A sum of squares for the XY model in a field on an infinite chain of period two

Each site has a spin ½ with Pauli matrices X, Y, Z, and a string is a product of these. H is the sum of h over all shifts of the site numbers by multiples of 2. Enclose the ground-state energy per cell, e₀, for
  (a) h = 3X₁X₂ + 3X₂X₃ − 3Y₁Y₂ − Y₂Y₃ − 3X₁ − 3X₂
  (b) h = −X₁X₂ − X₂X₃ + 2Y₁Y₂ + 2Y₂Y₃ − 5X₁ − 5X₂

Bounds are rounded outwards (lower ones down, upper ones up). Unless stated otherwise, percentages come from the rounded numbers as printed.

(a) Giving each term its own lowest eigenvalue, e₀ ≥ −16. The aim is to write the energy as a constant plus squares A†A, whose means cannot be negative. H is unchanged by shifts. Average the ground state over them, and write ≃ between operators that then have equal means. In A†A, two strings with real coefficients leave a cross term only if they commute, and a relative factor i reverses that. Take
  A₁ = 4 + 2X₁X₂ − 2Y₂Y₃ − X₂ − Z₁Z₂ − X₁X₃
    A₁² = 27 + 16X₁X₂ − 16Y₂Y₃ − 8X₂ − 8Z₁Z₂ − 8X₁X₃ − 4X₁ + 4Y₁Y₂ − 4X₂X₃ + 2X₁X₂X₃
  A₂ = 2X₁X₂ + 5X₂ + 8X₃ − 2iY₁Z₂ − 4iZ₃Y₄
    A₂†A₂ = 113 + 20X₁ + 32X₁X₂X₃ + 80X₂X₃ − 20Y₁Y₂ − 64Y₃Y₄ + 16Y₁Z₂Z₃Y₄ ≃ 113 + 20X₁ + 32X₁X₂X₃ + 80X₂X₃ − 84Y₁Y₂ + 16Y₁Z₂Z₃Y₄
  A₃ = 6 + 2X₃X₄ + 3X₄X₅ − 3Y₃Y₄ − 3X₃ − 4X₄ + iY₁Z₂X₃
    A₃†A₃ = 84 + 48X₃X₄ + 36X₄X₅ − 36Y₃Y₄ − 52X₃ − 60X₄ + 12X₃X₅ + 12Z₃Z₄ − 18X₃X₄X₅ − 24X₅ − 6Y₁Z₂Z₃Y₄ ≃ 84 + 48X₁X₂ + 36X₂X₃ − 36Y₁Y₂ − 76X₁ − 60X₂ + 12X₁X₃ + 12Z₁Z₂ − 18X₁X₂X₃ − 6Y₁Z₂Z₃Y₄
Let W = 3A₁² + A₂†A₂ + 2A₃†A₃, and compare it with the energy term by term:
operator | coefficient in W | in 48h
X₁X₂ | 3·16 + 2·48 = 144 | 144
X₂X₃ | 3·(−4) + 80 + 2·36 = 140 | 144
Y₁Y₂ | 3·4 − 84 + 2·(−36) = −144 | −144
Y₂Y₃ | 3·(−16) = −48 | −48
X₁ | 3·(−4) + 20 + 2·(−76) = −144 | −144
X₂ | 3·(−8) + 2·(−60) = −144 | −144
Z₁Z₂ | 3·(−8) + 2·12 = 0 | 0
X₁X₃ | 3·(−8) + 2·12 = 0 | 0
X₁X₂X₃ | 3·2 + 32 + 2·(−18) = 2 | 0
Y₁Z₂Z₃Y₄ | 16 + 2·(−6) = 4 | 0
1 | 3·27 + 113 + 2·84 = 362 | 0
So 48h ≃ W − 362 + 4X₂X₃ − 2X₁X₂X₃ − 4Y₁Z₂Z₃Y₄. As ⟨W⟩ ≥ 0 and no string's mean exceeds 1 in size, e₀ ≥ (−362 − 4 − 2 − 4)/48 = −31/4 = −7.75.

For an upper bound, take the state (unnormalized, with Z = 1 on ↑), repeated every two sites:
  5|↑↑⟩ + 3|↑↓⟩ − 3|↓↑⟩ − 5|↓↓⟩ on sites 1 and 2, with ⟨X₁⟩ = −15/17, ⟨Y₁⟩ = ⟨Y₂⟩ = 0, ⟨X₂⟩ = 15/17, ⟨X₁X₂⟩ = −1, ⟨Y₁Y₂⟩ = 8/17
A term's mean is the product of its parts' means in the blocks. This gives ⟨h⟩ = 3·(−1) + 3·(15/17)·(−15/17) − 3·(8/17) − 3·(−15/17) − 3·(15/17) = −1950/289 ≤ −6.7474.

Hence −7.75 ≤ e₀ ≤ −6.7474, a gap of 15% of the trial energy's depth below the spectrum's mean (at 0). A ring of 12 sites gives −6.961 (uncertified). Of the unrounded lower bound's slack in that ring, in shares rounded to add up, the squares in turn hold 29%, 31%, 23%, and the leftover terms 17%.

(b) Term by term, e₀ ≥ −16. Average as before. Take
  A₁ = 5 + 3X₂X₃ + X₁ − 10X₂ − 2iY₁Z₂ − 2iZ₂Y₃
    A₁†A₁ = 143 + 30X₂X₃ + 10X₁ − 100X₂ + 6X₁X₂X₃ − 60X₃ − 12Y₁Y₂X₃ − 20X₁X₂ + 4Z₁Z₂ + 40Y₁Y₂ + 40Y₂Y₃ + 8Y₁Y₃ ≃ 143 + 30X₂X₃ − 50X₁ − 100X₂ + 6X₁X₂X₃ − 12Y₁Y₂X₃ − 20X₁X₂ + 4Z₁Z₂ + 40Y₁Y₂ + 40Y₂Y₃ + 8Y₁Y₃
  A₂ = 8 − 8X₂X₃ − 3iY₁Z₂ − Z₃Z₄ − 2Y₃Y₅
    A₂†A₂ = 142 − 128X₂X₃ − 16Z₃Z₄ − 32Y₃Y₅ + 48Y₁Y₂X₃ ≃ 142 − 128X₂X₃ − 16Z₁Z₂ − 32Y₁Y₃ + 48Y₁Y₂X₃
Let W = 4A₁†A₁ + A₂†A₂:
operator | in W | in 80h
X₁X₂ | 4·(−20) = −80 | −80
X₂X₃ | 4·30 − 128 = −8 | −80
Y₁Y₂ | 4·40 = 160 | 160
Y₂Y₃ | 4·40 = 160 | 160
X₁ | 4·(−50) = −200 | −400
X₂ | 4·(−100) = −400 | −400
X₁X₂X₃ | 4·6 = 24 | 0
Y₁Y₂X₃ | 4·(−12) + 48 = 0 | 0
Z₁Z₂ | 4·4 − 16 = 0 | 0
Y₁Y₃ | 4·8 − 32 = 0 | 0
1 | 4·143 + 142 = 714 | 0
So 80h ≃ W − 714 − 72X₂X₃ − 200X₁ − 24X₁X₂X₃. Thus e₀ ≥ (−714 − 72 − 200 − 24)/80 = −101/8 = −12.625.

For an upper bound, start from the state with X₁ = X₂ = 1, repeated every two sites. With c = cos θ and s = sin θ, U = exp(iθG/2) has U†PU = cP + i·sPG if P anticommutes with G. Apply U, with all its repeats, in turn for
  G = Y₂Z₃, c₁ = 40/41, s₁ = 9/41
  G = Z₁Y₂, c₂ = 40/41, s₂ = 9/41
Only products of the fixed strings have nonzero means in the starting state, so ⟨X₁X₂⟩ = c₁² = 1600/1681, ⟨X₂X₃⟩ = c₂² = 1600/1681, ⟨Y₁Y₂⟩ = −c₁s₂ = −360/1681, ⟨Y₂Y₃⟩ = −s₁c₂ = −360/1681, ⟨X₁⟩ = ⟨X₂⟩ = c₁c₂ = 1600/1681. This gives ⟨h⟩ = −1600/1681 − 1600/1681 + 2·(−360/1681) + 2·(−360/1681) − 5·(1600/1681) − 5·(1600/1681) ≤ −12.2784.

Hence −12.625 ≤ e₀ ≤ −12.2784, a gap of 2.8% of the trial energy's depth below the spectrum's mean (at 0). A ring of 12 sites gives −12.335. The squares hold 38%, 26%, and the leftover terms 36%.